Weighted cluster bounds for the ionic Hubbard model on a chain with triangles, four-rings and four sites per cell at n = 1

Spin-½ electrons move on an infinite one-dimensional lattice with sites A, B, C and D in each cell. Each cell's bonds, with the far end's cell offset in brackets, are of five types:
  α: A–B, A–C
  β: A–D
  γ: B–D, C–D
  δ: A–A(1)
  ζ: B–C(1), C–B(1)
Coordination numbers are 5 for A, 4 for B and C, and 3 for D.

  H = −Σ_bonds t T_ij + Σ_sites [U d_i + ε n_i],

with T_ij = Σ_σ (c†_iσ c_jσ + h.c.), n_i = n_i↑ + n_i↓ and d_i = n_i↑ n_i↓. Here t = 1 and U = 4; ε = 1 on A; ε = −1 on B, C and D. There is n = 1 electron per site, and e is the ground-state energy per site. How well do clusters of 2 to 8 sites, and stars, bound e from below?

Bounds are rounded outwards (lower ones down, upper ones up), and levels are rounded down unless marked “about”. Unless stated otherwise, gaps and percentages come from the printed numbers.

Single bonds. Sharing each site's terms equally among its bonds writes H − μ Σ n_i, with μ = −2, as a sum of two-site operators h.
  α, 2 per cell (1 = A, 2 = B): h = −T_12 + 0.8 d_1 + d_2 + 0.6 n_1 + 0.25 n_2. With N = 0 to 4 electrons the lowest levels are 0, 0.425 − 0.025√1649 ≥ −0.5902, −0.7598, 2.175 − 0.025√1609 ≥ 1.1721 and 3.5.
  β, 1 per cell (1 = A, 2 = D): h = −T_12 + 0.8 d_1 + (4/3) d_2 + 0.6 n_1 + (1/3) n_2. The levels are 0, 7/15 − (1/15)√229 ≥ −0.5422, 22/15 − (2/15)√241 ≥ −0.6033, 37/15 − (1/15)√229 ≥ 1.4578 and 4.
  γ, 2 per cell (1 = B, 2 = D): h = −T_12 + d_1 + (4/3) d_2 + 0.25 n_1 + (1/3) n_2. The levels are 0, 7/24 − (1/24)√577 ≥ −0.7093, −0.9252, 49/24 − (1/24)√601 ≥ 1.0201 and 3.5.
  δ, 1 per cell (1 = A, 2 = A): h = −T_12 + 0.8(d_1 + d_2) + 0.6(n_1 + n_2). The levels are 0, −0.4, 1.6 − 0.4√26 ≥ −0.4397, 1.6 and 4.
  ζ, 2 per cell (1 = B, 2 = C): h = −T_12 + (d_1 + d_2) + 0.25(n_1 + n_2). The levels are 0, −0.75, 1 − 0.5√17 ≥ −1.0616, 0.75 and 3.
A cell has ⟨Σ n_i⟩ = 4, so e ≥ [2 × (−0.7598) − 0.6033 + 2 × (−0.9252) − 0.4397 + 2 × (−1.0616) − 2 × 4]/4 ≥ −3.6341.

Stars. Give each site its own terms, with μ = 1.5, and half of each of its bonds. Its neighbours then enter through a single orbital 2, with hopping ½√(Σt²).
  A: Σt² = 5 × 1², so h = −√1.25 T_12 + 4 d_1 − 0.5 n_1, with lowest levels 0, −0.25 − 0.25√21 ≥ −1.3957, −2.1490, 1.25 − 0.25√69 ≥ −0.8267 and 3 for N = 0 to 4.
  B and C: Σt² = 4 × 1², so h = −T_12 + 4 d_1 − 2.5 n_1, with lowest levels 0, −1.25 − 0.25√41 ≥ −2.8508, −3.7576, −3 and −1 for N = 0 to 4.
  D: Σt² = 3 × 1², so h = −√0.75 T_12 + 4 d_1 − 2.5 n_1, with lowest levels 0, −1.25 − 0.25√37 ≥ −2.7707, −3.5211, −1.75 − 0.25√21 ≥ −2.8957 and −1 for N = 0 to 4.
So e ≥ [−2.1490 + 2 × (−3.7576) − 3.5211 + 1.5 × 4]/4 ≥ −1.7964.

Upper bounds come from trial states. Uncorrelated sites, filled at random so as to minimize just the on-site terms, have energy −0.5. A Hartree–Fock state (local spins up to 0.30, hardly any net spin, densities that differ by up to 0.06 on equivalent sites) gives e ≤ −1.2724. Matrix-product states of bond dimension 16, 40 and 100 give e ≤ −1.2978, −1.3521 and −1.3806. A gap is the distance from a lower bound to −1.3806, relative to the energy −0.5 + 1.3806 = 0.8806 gained over the uncorrelated sites.

Anderson's clusters. Averaging a ground state over the lattice's symmetries keeps its energy and gives equivalent terms equal means. The equivalent sites are B ~ C. So if a cluster operator h has the same total coefficient, for each type of term, as one cell of H − μ Σ n_i, then 4e − 4μ = ⟨h⟩, which is at least the lowest level λ of h over all sectors of particle number and Sᶻ. Each bound has its own best μ, and a cluster's means refer to a mixture of the lowest states of h with the right density. Several clusters (I, II, …) may share h, and then their λ add. In equal sharing, each of them counts once for every symmetric copy that it has per cell. The table gives the lower bound on e when each total is shared equally, and when the shares are optimized. Sites are named by position, so B1 is site B of cell 1.
row | sites | shape | bonds | largest sector | equal weights | optimized | gap | seconds
(a) | A0 B0 D0; A0 D0 A1; A0 B0 C1 | triangle; path; path | 1α 1β 1γ; 1β 1δ; 1α 1ζ | 9 | −2.6603 | −2.4273 | 119% | 0.2
(b) | A0 B0 D0; B0 D0 C1; A0 D0 A1 | triangle; path; path | 1α 1β 1γ; 1γ 1ζ; 1β 1δ | 9 | −2.6464 | −2.5369 | 131% | 0.2
(c) | A0 B0 D0 A1; A0 B0 D0 C1 | triangle, one dangling site; triangle, one dangling site | 1α 1β 1γ 1δ; 1α 1β 1γ 1ζ | 36 | −2.2651 | −2.0251 | 73% | 0.3
(d) | A0 B0 D0 A1 C1 | triangle, 4-ring | 2α 1β 1γ 1δ 1ζ | 100 | −1.9022 | −1.8429 | 52% | 0.2
(e) | A0 B0 C0 D0 A1 B1 | two triangles, 4-ring | 3α 1β 2γ 1δ 1ζ | 400 | −1.9311 | −1.8058 | 48% | 0.6
(f) | A0 B0 C0 D0 A1 B1 C1 | two triangles, two 4-rings | 4α 1β 2γ 1δ 2ζ | 1225 | −1.8165 | −1.7778 | 45% | 0.8
(g) | A0 B0 A1 B1 C1 D1 A2 | two triangles, 4-ring, one dangling site | 3α 1β 2γ 2δ 1ζ | 1225 | −1.8985 | −1.7921 | 47% | 1
(h) | A0 B0 C0 D0 A1 B1 C1 D1 | four triangles, two 4-rings | 4α 2β 4γ 1δ 2ζ | 4900 | −1.7272 | −1.7272 | 39% | 2
(i) | A0 B0 A1 B1 C1 D1 A2 B2 | two triangles, two 4-rings | 4α 1β 2γ 2δ 2ζ | 4900 | −1.7792 | −1.6042 | 25% | 8
With equal weights (e) loses to some smaller cluster. At equal size, optimized (i) beats (h) despite having fewer bonds.

Number the sites as listed, from 1. Row (a) has bonds α 12, β 13, γ 23 in I, β 12, δ 13 in II and α 12, ζ 23 in III. Its optimized weights, at μ = 2.43, round to
  h on I = −1.02 T_12 − 0.96 T_13 − 2 T_23 + 0.01 d_1 + 2.39 d_2 + 4 d_3 − 0.43 n_1 − 3.43 n_2 − 3.43 n_3.
  h on II = −0.04 T_12 − T_13 + 2.43 d_1 + 1.63 d_3 − 0.75 n_1 − 0.34 n_3.
  h on III = −0.98 T_12 − 2 T_23 − 0.07 d_1 + 4.19 d_2 + 1.42 d_3 + 0.09 n_1 − 2.47 n_2 − 0.96 n_3.
With 0, 1, 2, … electrons the lowest levels are about 0.00, −5.80, −10.501, −10.498, −10.498, −10.13, −8.18 on I; 0.00, −1.57, −2.320, −2.319, −2.319, −0.62, 1.88 on II; 0.00, −4.01, −6.617, −6.612, −6.606, −4.52, −1.14 on III. The proved minima give e ≥ [−10.5011 − 2.3198 − 6.6167 + 2.43 × 4]/4 = −2.4294. A separate certificate, not shown, has less rounded coefficients, and its own minima over all particle numbers give −2.4273.

Row (d) has bonds α 12 45, β 13, γ 23, δ 14, ζ 25. Its optimized weights, at μ = 1.38, round to
  h = −1.44 T_12 − 0.56 T_45 − T_13 − 2 T_23 − T_14 − 2 T_25 + 3.41 d_1 + 0.59 d_4 + 5.78 d_2 + 2.22 d_5 + 4 d_3 − 0.68 n_1 + 0.3 n_4 − 3.94 n_2 − 0.82 n_5 − 2.38 n_3.
The levels are about 0.00, −6.39, −11.17, −12.37, −12.892, −12.893, −12.67, −10.70, −7.71, −3.86, 0.96. The proved minimum gives e ≥ [−12.8928 + 1.38 × 4]/4 = −1.8432. A separate certificate with less rounded coefficients gives −1.8429.

Row (e) has bonds α 12 13 56, β 14, γ 24 34, δ 15, ζ 36. Its optimized weights, at μ = 1.52, round to
  h = −0.21 T_12 − 1.11 T_13 − 0.68 T_56 − T_14 − 0.41 T_24 − 1.59 T_34 − T_15 − 2 T_36 + 3.26 d_1 + 0.74 d_5 + 0.12 d_2 + 5.31 d_3 + 2.57 d_6 + 4 d_4 − 0.72 n_1 + 0.2 n_5 − 0.2 n_2 − 3.45 n_3 − 1.39 n_6 − 2.52 n_4.
The levels are about 0.00, −5.77, −10.25, −11.98, −12.96, −13.302, −13.303, −13.24, −12.97, −11.01, −8.16, −4.58, −0.16. The proved minimum gives e ≥ [−13.3033 + 1.52 × 4]/4 ≥ −1.8059. A separate certificate with less rounded coefficients gives −1.8058.

Row (f) has bonds α 12 13 56 57, β 14, γ 24 34, δ 15, ζ 27 36. In its certificate, at μ = 1.24, h is the sum over rows of the coefficient times the average of the operators.
operators | equal share | mean at equal shares (uncertified) | optimized coefficient, rounded
T_ij on α bonds, total −2:
  T_12, T_13 | 1/2 | 0.38 | −1.45
  T_56, T_57 | 1/2 | 0.70 | −0.55
d_i on A, total 4:
  d_1 | 1/2 | 0.06 | 3.88
  d_5 | 1/2 | 0.05 | 0.12
d_i on B and C, total 8:
  d_2, d_3 | 1/2 | 0.19 | 5.42
  d_6, d_7 | 1/2 | 0.25 | 2.58
n_i on A, total −0.24:
  n_1 | 1/2 | 0.72 | −0.62
  n_5 | 1/2 | 0.81 | 0.38
n_i on B and C, total −4.48:
  n_2, n_3 | 1/2 | 1.03 | −3.47
  n_6, n_7 | 1/2 | 1.15 | −1.01
The terms that leave no choice add −T_14 − 2(T_24 + T_34)/2 − T_15 − 2(T_27 + T_36)/2 + 4 d_4 − 2.24 n_4.
The levels are about 0.00, −4.17, −7.71, −9.67, −11.08, −11.73, −12.067, −12.073, −12.02, −10.84, −9.34, −7.49, −5.02, −2.00, 2.08. The proved minimum gives e ≥ [−12.0729 + 1.24 × 4]/4 ≥ −1.7783. A separate certificate with less rounded coefficients gives −1.7778. Equal weights let ⟨T_56⟩ exceed ⟨T_12⟩ by 0.32, and the optimum brings both to about 0.43.

Reweighting (f) gains 0.0387, or 8.9% of its gap at equal weights. By the unrounded bounds of separate runs, reweighting only T_ij gives 24% of that gain, only n_i gives 18% and only d_i gives 8%. Reweighting all but T_ij gives 25%, all but n_i gives 44% and all but d_i gives 43%.

The gap 0.3972 of (f) splits among the terms of H by the difference of their uncertified means:
term | coefficient per site | mean in the bound | in the best trial state | part of the gap
T_ij on α bonds | −0.5 | 0.4348 | 0.3804 | 0.0272
T_ij on β bonds | −0.25 | 1.0411 | 1.2474 | −0.0516
T_ij on γ bonds | −0.5 | 0.7556 | 0.6207 | 0.0675
T_ij on δ bonds | −0.25 | 0.8635 | 0.4972 | 0.0916
T_ij on ζ bonds | −0.5 | 1.5196 | 0.8528 | 0.3334
d_i on A | 1 | 0.0562 | 0.0461 | −0.0101
d_i on B and C | 2 | 0.2231 | 0.2186 | −0.0090
d_i on D | 1 | 0.1779 | 0.1462 | −0.0317
n_i on A | 0.25 | 0.7464 | 0.7061 | −0.0101
n_i on B and C | −0.5 | 1.0965 | 1.1364 | −0.0200
n_i on D | −0.25 | 1.0606 | 1.0211 | 0.0099
These approximate parts add up to 0.3971.

Result: −1.6042 ≤ e ≤ −1.3806, a gap of 25%. The lower bound comes from row (i), by a separate certificate that is not shown. The best mean-field energy found, −1.2724, is too high by 0.1082 to 0.3318.